A bulk donor with uniaxial chiral spin–orbit coupling

In effective atomic units, H = ½p² + 0.6(σ_xp_x + σ_yp_y) + ½σ_zp_z − 1/r, with Pauli matrices σ. Enclose E, the second level with J_z = L_z + σ_z/2 = 1/2, in the 3D continuum.

Bounds are rounded outwards (lower ones down, upper ones up). Gaps and percentages come from the printed numbers.

Without the attraction, H₀ has the lowest band ½p² − √((0.6p_x)² + (0.6p_y)² + (½p_z)²). Its minimum is at |p| = 0.6, where the energy is E₀ = −0.6²/2 = −0.18.

Giving 0.225p² to the attraction puts its second level in this sector, n = 2, at −0.125/0.45. Then the band of H₀ − 0.225p² starts at −0.6²/1.1 = −18/55. Together, E ≥ −0.6051.

To prove E ≥ ε, show that H − ε has at most one negative eigenvalue. For a share t of the kinetic energy, write H − ε = [t(p² + λ²)/2 − 1/r] + W. The bracket is diagonal in the Sturmians, which are Coulomb functions with the common exponent λ and ⟨1/r⟩ = 1, here times i^ℓ. Its entries are tλn − 1, with n = radial nodes + ℓ + 1, so only the first few are negative. If W ≥ 0, then W ≥ WP(PWP)⁻¹PW for any projector P (Aronszajn), and with P on a few Sturmians that leaves a finite matrix.

Now P takes all Sturmians with n ≤ N. The upper bound is Rayleigh–Ritz's in the same shells, with its own λ, and both are checked in interval arithmetic.
N | functions | λ | t | lower | upper | gap/binding | seconds, given λ
2 | 4 | 1 | 0.41 | −0.511 | −0.12 | 1.5 | 0.008
3 | 9 | 1 | 0.36 | −0.463 | −0.428 | 0.13 | 0.008
5 | 25 | 1 | 0.34 | −0.44541 | −0.44411 | 0.0049 | 0.009
7 | 49 | 1 | 0.34 | −0.444774 | −0.444735 | 1.5e-4 | 0.01
10 | 100 | 1 | 0.34 | −0.44475722 | −0.44475707 | 5.7e-7 | 0.02
The binding energy obeys 0.26475707 ≤ E₀ − E ≤ 0.26475722, and relative gaps use its lower end. The earlier lower bound falls short of the best upper one by 61% (shared kinetic energy).

Keeping only the lowest angular momenta, at N = 7 and the same λ, with t searched afresh:
max ℓ | its weight in ψ at N = 10 (uncertified) | lower | upper
0 | 0.0018 | none found | −0.124
1 | 0.5610 | −0.511 | −0.378
2 | 0.4222 | −0.4496 | −0.4418
3 | 0.0101 | −0.44552 | −0.4432
4 | 0.0048 | −0.444799 | −0.444709

The best Ritz function's moments (uncertified) are ⟨1/r⟩ ≈ 0.395, ⟨r⟩ ≈ 3.03, ⟨σ_xp_x + σ_yp_y⟩ ≈ −0.524, ⟨σ_zp_z⟩ ≈ −0.361 and ⟨σ_z⟩ ≈ 0.124.

Other levels, bounded the same way:
sector | level | lower | upper | level − E ≥ | ≤
J_z = 3/2 | 1 | −0.46930 | −0.46929 | −0.02455 | −0.02453
J_z = 5/2 | 1 | −0.36671 | −0.36670 | 0.07804 | 0.07806
J_z = 1/2 | 1 | −0.86113 | −0.86111 | −0.41638 | −0.41635

Varying a factor on the coupling:
factor | E₀ | binding at least | at most
0.3 | −0.0162 | 0.15831 | 0.15832
0.7 | −0.0882 | 0.22178 | 0.22179
1 | −0.18 | 0.26475 | 0.26476
1.4 | −0.3528 | 0.31435 | 0.31436